Josephson array at offset charge 1/2 on the triangular lattice: moment bootstrap

On the infinite triangular lattice, each site has a phase θ and an integer charge n = −i∂/∂θ. A site has 6 neighbours. With ν = n − 1/2 and θ_ij = θ_i − θ_j,
H = ½ Σ ν_i² − ¼ Σ_⟨ij⟩ cos θ_ij.
Bound the ground-state energy per site, e.

Bounds and proved ranges are rounded outwards (lower ends down, upper ends up). Gaps come from the rounded bounds.

A first lower bound is an uncertainty relation. Let C + iS = ¼ Σ_j exp i(θ − θ_j) around a site, so that C² + S² ≤ 9/4. For A = ν − i(1/2)S, A†A ≥ 0 reads ν² ≥ ½C − ¼S². A site's energy is at least ½ν² − ½C ≥ (1/8)C² − ¼C − 9/32, so e ≥ −13/32. Using instead ν² ≥ 1/4 and C ≤ 3/2 gives −5/8.

Trial states give the upper bounds −0.1970 from a mean-field product with ⟨n⟩ = 0.50 and |⟨exp iθ⟩| = 0.74; −0.2021 from a product of clusters of 4 sites.

The bootstrap works with the moments of a large periodic lattice's ground state, which stays a ground state when averaged over the space group, complex conjugation, the global phase and (θ, ν) → (−θ, −ν). Let 1 be a neighbour of site 0, with a prime for another such neighbour, and average over the choices. Products are Weyl-ordered. Then
e = ½⟨ν²⟩ − ¾⟨cos(θ₀ − θ₁)⟩.
Minimizing this under constraints that the ground state obeys gives a lower bound. For any operators O, the matrix ⟨O†O′⟩ is positive (positivity), and ⟨[H, O]⟩ = 0 (stationarity). As no O can lower the energy, the matrix G(O, O′) = ½⟨O†[H, O′] + O′†[H, O]⟩ is positive too (stability). For example,
⟨[H, ν₀ exp i(θ₀ − θ₁)]⟩ = −1/8 − (5/8)⟨cos(θ₁ − θ₁′)⟩ − ⟨ν₀ν₁ cos(θ₀ − θ₁)⟩ + ⟨ν₀² cos(θ₀ − θ₁)⟩ + (1/8)⟨cos(2θ₀ − 2θ₁)⟩ + (5/8)⟨cos(2θ₀ − θ₁ − θ₁′)⟩ = 0
G(ν, ν) = ¾⟨cos(θ₀ − θ₁)⟩
G(exp(iθ), exp(iθ)) = 1/2
G(ν exp(iθ), ν exp(iθ)) = 1/8 + (3/2)⟨ν²⟩ + ¾⟨cos(θ₀ − θ₁)⟩
G(exp(iθ), ν exp(iθ)) = 1/4 + ⟨ν²⟩

The first rung is positivity for the operators 1, ν₀, and ν_j and exp ±iθ_0j for the 6 neighbours j of site 0. Later rungs add stationarity and stability, which grow with the moments in use, and these groups of operators (not counting any that the first rung has):
phases (19 operators): exp iθ within two steps
far (60 operators): ν and exp iθ_ij on bonds with an end within one step
two-step (54 operators): exp iθ_ik for two-step paths ijk that contain site 0
doubles (12 operators): exp 2iθ_ij on bonds at site 0
kicks (38 operators): exp iθ_i times 1, ν_i, ν_j or exp iθ_ij on the same bonds
currents (24 operators): ν_i exp ±iθ_ij there
integers: ⟨O†N(N − 1)O′⟩ is positive for phase factors O, as N = n₀ or n₀ + n_j is a whole number
Each dual certificate is checked in interval arithmetic. Its residual is controlled by a priori bounds from ⟨ν²⟩ ≤ 1.8, which holds because e is at most the energy of n = 0.

Each row keeps the earlier constraints. Where there was a choice, the first column shows the gap that each candidate would leave, and the best was taken. Gaps to −0.2021 are relative to the best trial state's gain over the state n = 0, which is 1/8 + 0.2021 = 0.3271.
gap if added | added | moments | largest matrix | e ≥ | gap | seconds (other candidates excluded)
– | first rung | 11 | 20 | −0.3200 | 36% | 0.01
phases 36%, far 33%, two-step 29%, doubles 24%, kicks 19%, currents 19%, integers 36%, stationarity 36%, stability 36% | kicks | 33 | 38 | −0.2644 | 19% | 0.03
phases 18%, far 18%, two-step 18%, doubles 19%, currents 19%, integers 19%, stationarity 19%, stability 19% | far | 70 | 80 | −0.2600 | 18% | 0.1
phases 17%, two-step 17%, doubles 18%, currents 16%, integers 18%, stationarity 17%, stability 17% | currents | 89 | 104 | −0.2535 | 16% | 0.2
phases 16%, two-step 15%, doubles 14%, integers 14%, stationarity 14%, stability 13% | stability | 222 | 104 | −0.2454 | 13% | 0.4
phases 13%, two-step 13%, doubles 12%, integers 12%, stationarity 13% | doubles | 307 | 116 | −0.2421 | 12% | 0.6
phases 12%, two-step 12%, integers 12%, stationarity 12% | two-step | 440 | 158 | −0.2400 | 12% | 1
phases 12%, integers 11%, stationarity 11% | integers | 658 | 158 | −0.2386 | 11% | 3
phases 11%, stationarity 11% | stationarity | 658 | 158 | −0.2378 | 11% | 3
– | phases | 678 | 158 | −0.2378 | 11% | 3
The last rung has 49 stationarity equations. Its gap is 13% without currents, 12% without far, 12% without doubles and still 11% without any one of stability, integers, two-step, stationarity, phases or kicks.

Some optimal moments of the first and last rungs follow. They are uncertified, and quantities at an optimum use their unrounded values. Extremizing a moment on the last rung, with the energy held below the best trial state's, proves a range for it. A dash marks a first-rung moment that isn't in e.
moment | first rung | last rung | proved range
⟨ν²⟩ | 0.30 | 0.44 | 0.37 to 0.55
⟨cos(θ₀ − θ₁)⟩ | 0.63 | 0.61 | 0.51 to 0.65
⟨ν₀ν₁⟩ | – | −0.05 | −0.09 to 0.03
⟨cos(2θ₀ − 2θ₁)⟩ | – | 0.14 | 0.05 to 0.18
At the last optimum, G(exp(iθ), ν exp(iθ))² ≤ G(exp(iθ), exp(iθ)) G(ν exp(iθ), ν exp(iθ)) reads 0.687² ≤ 0.500 × 1.24. In all, −0.2378 ≤ e ≤ −0.2021. Fitted to the last rung's moments, the operator A ≈ ν₀ − 0.25i Σ_j sin θ_0j + 0.036i Σ_j sin 2θ_0j has ⟨A†A⟩ = 0.016 before rounding, against 0.44 for its first term alone, so its square is a nearly tight constraint.

With kicks, far, currents, stability and doubles added, at other Josephson couplings:
factor | e ≥ | trial state's e | ⟨ν²⟩
1/4 | −0.010 | 0.068 | 0.004 to 0.32
1/2 | −0.058 | −0.009 | 0.01 to 0.41
2 | −0.740 | −0.705 | 0.52 to 0.79
4 | −1.891 | −1.824 | 0.86 to 1.13